Three qubits on a triangle with XX coupling, and one mode with rotating-wave coupling

With Pauli matrices X, Y, Z and an untruncated oscillator a, in units of a's quantum,
H = 0.5(Z₁ + Z₂ + Z₃) + 0.5(X₁X₂ + X₁X₃ + X₂X₃) + a†a + [(0.5(X₁ + X₂ + X₃) − 0.5i(Y₁ + Y₂ + Y₃))a† + h.c.].
Bound the ground energy E from below, by sums of squares and by constraints on the ground state's moments.

Bounds are rounded outwards (lower ones down, upper ones up). Gaps and percentages come from the printed numbers, unless stated otherwise.

H is real and commutes with Z₁Z₂Z₃(−1)^(a†a) and permutations of the qubits. A Ritz state with up to 12 quanta gives E ≤ −2.67692, which is S ≈ 0.945 below the uncoupled level at −1.732. Dropping the square A†A with A = 0.5(X₁ + X₂ + X₃) − 0.5i(Y₁ + Y₂ + Y₃) + a leaves −1.5 − 0.5(Y₁Y₂ + Y₁Y₃ + Y₂Y₃), so E ≥ −3.0000, a gap of 0.34 S.

Any other squares A†A may be dropped too, if what remains acts on the qubits alone. Letting A combine a, a† and qubit operators of the same symmetry gives −2.7486, closing 78% of that gap. Further terms in A, the best pair first, with the runners-up in brackets:
Z₁Z₂Z₃a and Z₁Z₂Z₃a†: −2.7250, 85% closed (in their place, the pair with (Z₁Z₂a + Z₁Z₃a + Z₂Z₃a) would reach about −2.7360 and that with (Y₁Y₂a + Y₁Y₃a + Y₂Y₃a) −2.7416).
(Z₁a + Z₂a + Z₃a) and (Z₁a† + Z₂a† + Z₃a†): −2.6925, 95% closed (in their place, the pair with (Z₁Z₂a + Z₁Z₃a + Z₂Z₃a) would reach about −2.6925 and that with (Y₁Y₂a + Y₁Y₃a + Y₂Y₃a) −2.7158).
(Y₁Y₂a + Y₁Y₃a + Y₂Y₃a) and (Y₁Y₂a† + Y₁Y₃a† + Y₂Y₃a†): −2.6827, 98% closed (in their place, the pair with (Z₁Z₂a + Z₁Z₃a + Z₂Z₃a) would reach about −2.6915 and that with (X₁X₂a + X₁X₃a + X₂X₃a) −2.6915).
(X₁X₂Z₃a + X₁Z₂X₃a + Z₁X₂X₃a) and (X₁X₂Z₃a† + X₁Z₂X₃a† + Z₁X₂X₃a†): −2.6817, 99% closed (in their place, the pair with (Y₁Y₂Z₃a + Y₁Z₂Y₃a + Z₁Y₂Y₃a) would reach about −2.6817 and that with (i(X₁Y₂a + Y₁X₂a + X₁Y₃a + Y₁X₃a + X₂Y₃a + Y₂X₃a)) −2.6817).

Allowing every A that is linear in the oscillator is the same as minimizing ⟨H⟩ over moments of degree 2 with all ⟨A†A⟩ ≥ 0, and gives −2.6814. An eigenstate also has ⟨[H, O]⟩ = 0, which that optimum violates. Of the most violated cases, these four gain most, with shares from unrounded bounds:
[H, iY₁Y₂Y₃a] = −0.5(Y₁Y₂ + Y₁Y₃ + Y₂Y₃) − 0.5(Y₁Y₂Z₃ + Y₁Z₂Y₃ + Z₁Y₂Y₃) + X₁Y₂Y₃a + Y₁X₂Y₃a + Y₁Y₂X₃a − iY₁Y₂Y₃a − Y₁Y₂Z₃a² − Y₁Y₂Z₃a†a − Y₁Z₂Y₃a² − Y₁Z₂Y₃a†a − Z₁Y₂Y₃a² − Z₁Y₂Y₃a†a has the mean −0.053. Imposed alone, it closes 12% of what is left.
[H, iX₁X₂Y₃a] = −0.5X₁X₂ − 0.5i(X₁Y₃ + X₂Y₃) − 0.5X₁X₂Z₃ − 0.5i(X₁Z₂Y₃ + Z₁X₂Y₃) − X₁Z₃a − X₂Z₃a + X₁X₂X₃a − X₁Y₂Y₃a − Y₁X₂Y₃a − iX₁X₂Y₃a − X₁X₂Z₃a² − X₁X₂Z₃a†a + i(X₁Z₂Y₃a² − X₁Z₂Y₃a†a + Z₁X₂Y₃a² − Z₁X₂Y₃a†a) has the mean 0.054. Imposed alone, it closes 11% of what is left.
[H, X₁Y₂Y₃a] = 0.5i(X₁Y₂ + X₁Y₃) − 0.5Y₂Y₃ + 0.5i(X₁Y₂Z₃ + X₁Z₂Y₃) − 0.5Z₁Y₂Y₃ + i(Y₂Z₃a + Z₂Y₃a) − i(X₁X₂Y₃a + X₁Y₂X₃a − Y₁Y₂Y₃a) − X₁Y₂Y₃a + i(X₁Y₂Z₃a² + X₁Y₂Z₃a†a + X₁Z₂Y₃a² + X₁Z₂Y₃a†a) + Z₁Y₂Y₃a² − Z₁Y₂Y₃a†a has the mean 0.054. Imposed alone, it closes 2.7% of what is left.
[H, iY₁Z₂a] = −0.5Z₂ + 0.5iY₁X₂ + 0.5(Y₁Y₂ − Z₁Z₂) − 0.5iY₁Z₂X₃ − 0.5Y₁Z₂Y₃ + X₁Z₂a − iY₁Z₂a + Y₁Y₂X₃a − Z₁Z₂X₃a − i(Y₁X₂a² − Y₁X₂a†a) + Y₁Y₂a² + Y₁Y₂a†a − Z₁Z₂a² − Z₁Z₂a†a has the mean −0.010. Imposed alone, it closes under 1% of what is left.
A ground state has ⟨O†[H, O]⟩ ≥ 0 as well, since O cannot lower its energy. One case limits the fourth moment:
O = a²: ⟨X₁a†²a + X₂a†²a + X₃a†²a − i(Y₁a†²a + Y₂a†²a + Y₃a†²a) + 2a†²a²⟩ ≤ 0.

In the table O runs over the products whose commutator fits the degree, and ⟨Oᵢ†[H, Oⱼ]⟩ is a positive matrix. A row keeps the bound from a subset of its constraints if that came out higher.
constraints | moments | lower bound | gap/S | time
degree 2: squares | 35 | −2.6814 | 0.0047 | 10 ms
and [H, O] | 35 | −2.6797 | 0.0029 | 20 ms
and O†[H, O] | 35 | −2.6797 | 0.0029 | 90 ms
degree 4: squares alone | 83 | −2.6814 | 0.0047 | 90 ms
and O†[H, O] for O = a² | 83 | −2.6799 | 0.0032 | 70 ms
and [H, O] | 83 | −2.6783 | 0.0015 | 70 ms
and O†[H, O] | 83 | −2.6783* | 0.0015 | 1 s
*Proved, but the solver was too inaccurate to tell whether these constraints give more.
Squares of degree 4 alone gain nothing, as their quartic terms cannot cancel. The solver's residuals are bounded with the ground state's ‖aᵏψ‖ ≤ 3ᵏ, which follows from taking those powers for O.

With ⟨H⟩ held below the Ritz bound, the sixth row encloses these moments of the equal mixture of ground states:
moment | first row's optimum (uncertified) | proved
⟨Z₁⟩ | −0.265 | [−0.273, −0.267]
⟨X₁X₂⟩ | −0.100 | [−0.101, −0.095]
⟨X₁a⟩ | −0.094 | [−0.097, −0.088]
⟨iY₁a⟩ | −1.273 | [−1.269, −1.259]
⟨a²⟩ | −1.768 | [−1.77, −1.74]
⟨a†a⟩ | 1.967 | [1.92, 1.96]